Weighted Anderson clusters for a spin-(1, ½, ½, ½, 1) Heisenberg strip with five sites and three triangles per cell

Each cell n ∈ ℤ has spins aₙ, bₙ, cₙ, dₙ and fₙ of lengths 1, ½, ½, ½ and 1 (ħ = 1), and

H = Σₙ [aₙ·bₙ + dₙ·fₙ + aₙ·cₙ + cₙ·fₙ + 0.25 (bₙ·cₙ + cₙ·dₙ) + bₙ·dₙ + fₙ·aₙ₊₁].

Bound the ground-state energy per cell, e, by sharing each coupling among its copies in a finite cluster, equally and then optimally.

Gaps come from the printed, rounded bounds.

If the translates of K add up to H, then e is at least K's lowest level. All bounds are verified and rounded outwards. On the consecutive sites a₁, b₁, c₁, d₁, f₁, a₂ (written a₁…a₂), equal shares give

K = a₁·b₁ + d₁·f₁ + a₁·c₁ + c₁·f₁ + (1/4) (b₁·c₁ + c₁·d₁) + b₁·d₁ + f₁·a₂.

The sectors of K begin at −4.6624 for total spin ½ (13 multiplets), −3.935 for 3/2 (17), −2.140 for 5/2 (12), 0.094 for 7/2 (5) and 3.375 for 9/2 (1). So e ≥ −4.663.

On b₁…c₂, equal shares give

K = a₂·b₂ + d₁·f₁ + a₂·c₂ + c₁·f₁ + (1/8) (b₁·c₁ + b₂·c₂) + (1/4) c₁·d₁ + b₁·d₁ + f₁·a₂.

The sectors of K begin at −4.892 for total spin ½ (19 multiplets), −4.060 for 3/2 (24), −2.514 for 5/2 (16), −0.071 for 7/2 (6) and 3.375 for 9/2 (1). So e ≥ −4.892.

The lowest multiplet has ⟨b₁·c₁⟩ = −0.24 and ⟨b₂·c₂⟩ = 0.25. To first order, moving part of a positive coupling to a copy with a higher mean raises the level. Optimizing and rounding gives

K = a₂·b₂ + d₁·f₁ + a₂·c₂ + c₁·f₁ − 1.15 b₁·c₁ + 1.4 b₂·c₂ + 0.25 c₁·d₁ + b₁·d₁ + f₁·a₂.

The sectors of K begin at −4.4751 for total spin ½, −4.056 for 3/2, −2.448 for 5/2, −0.047 for 7/2 and 3.375 for 9/2. So e ≥ −4.476. This cluster's −4.473 in the table below uses the shares before rounding.

Matrix-product states of bond dimension χ give e ≤ −3.894 (χ = 2), −4.094 (χ = 4), −4.165 (χ = 8), −4.177 (χ = 16), −4.179 (χ = 32) and −4.180 (χ = 48). For 10 of the 24 clusters tried, picked by their results, the table has the lower bound with equal shares, that level's total spin, and the bound with optimized shares. A gap is the distance to −4.180 as a fraction of |e| ≈ 4.180.

cluster | spins | states | equal shares | total spin | gap | optimized | gap | time
a₁…a₂ | 6 | 216 | −4.663 | ½ | 12% | −4.663 | 12% | 0.01 s
b₁…c₂ | 7 | 288 | −4.892 | ½ | 17% | −4.473 | 7.0% | 0.02 s
c₁…d₂ | 7 | 288 | −4.892 | ½ | 17% | −4.473 | 7.0% | 0.02 s
a₁…b₂ | 7 | 432 | −4.592 | 0 | 9.9% | −4.585 | 9.7% | 0.02 s
d₁…f₂ | 7 | 432 | −4.592 | 0 | 9.9% | −4.585 | 9.7% | 0.02 s
f₁…a₃ | 7 | 648 | −4.298 | ½ | 2.8% | −4.298 | 2.8% | 0.01 s
d₁…a₃ | 8 | 1296 | −4.542 | 0 | 8.7% | −4.293 | 2.7% | 0.05 s
c₁…a₃ | 9 | 2592 | −4.594 | ½ | 9.9% | −4.268 | 2.1% | 0.06 s
c₁…b₃ | 10 | 5184 | −4.621 | 0 | 11% | −4.268 | 2.1% | 0.2 s
a₁…a₃ | 11 | 15552 | −4.444 | 0 | 6.3% | −4.236 | 1.3% | 0.7 s

So −4.236 ≤ e ≤ −4.180. The lower bound comes from the row a₁…a₃, whose shares are listed below. The cluster a₁…b₂, which cuts f₀·a₁ on the left and a₂·c₂, b₂·c₂, b₂·d₂ on the right, leaves an optimized gap of 0.405, which is 3.4 times the 0.118 of f₁…a₃, which cuts d₁·f₁, c₁·f₁ on the left and a₃·b₃, a₃·c₃ on the right. On c₁…a₃ optimizing gains 0.326. With the rest kept equal, reweighting dₙ·fₙ, cₙ·fₙ and fₙ·aₙ₊₁ alone recovers 99.7% of the unrounded gain; cₙ·dₙ alone, 54% (separate gains need not add up).

On a₁…a₃, the rounded shares below, listed from left to right, prove e ≥ −4.236. At the optimum, some state of the lowest level gives all copies of a term one mean. The means are uncertified.

term | copies' means at equal shares | new shares | common mean at the optimum | trial state
aₙ·bₙ | −0.97, −0.41 | 0.05, 0.95 | −0.815 | −0.859
dₙ·fₙ | −0.88, −0.41 | 0.6, 0.4 | −0.809 | −0.859
aₙ·cₙ | −0.88, −0.82 | 0.16, 0.84 | −0.593 | −0.572
cₙ·fₙ | −0.36, −0.34 | 0.54, 0.46 | −0.574 | −0.572
bₙ·cₙ | 0.20, 0.10 | −0.11, 0.36 | 0.138 | 0.152
cₙ·dₙ | 0.10, −0.08 | 0.41, −0.16 | 0.130 | 0.152
bₙ·dₙ | −0.09, −0.57 | 0.29, 0.71 | −0.159 | −0.093
fₙ·aₙ₊₁ | −1.41, −1.84 | 0.81, 0.19 | −1.353 | −1.303

With coupling J on aₙ·bₙ, dₙ·fₙ, aₙ·cₙ, cₙ·fₙ, bₙ·dₙ and fₙ·aₙ₊₁, the cluster b₁…c₂ has these rounded best shares. The upper bounds use χ ≤ 16.

J | equal-share bound | shares of bₙ·cₙ | e ≥ | e ≤
0.25 | −1.184 | −0.08, 0.33 | −1063/960 | −1.023
0.5 | −2.420 | −0.4, 0.65 | −2.235 | −2.053
1.5 | −7.365 | −1.9, 2.15 | −6.732 | −6.305
2 | −9.838 | −2.5, 2.75 | −8.996 | −8.434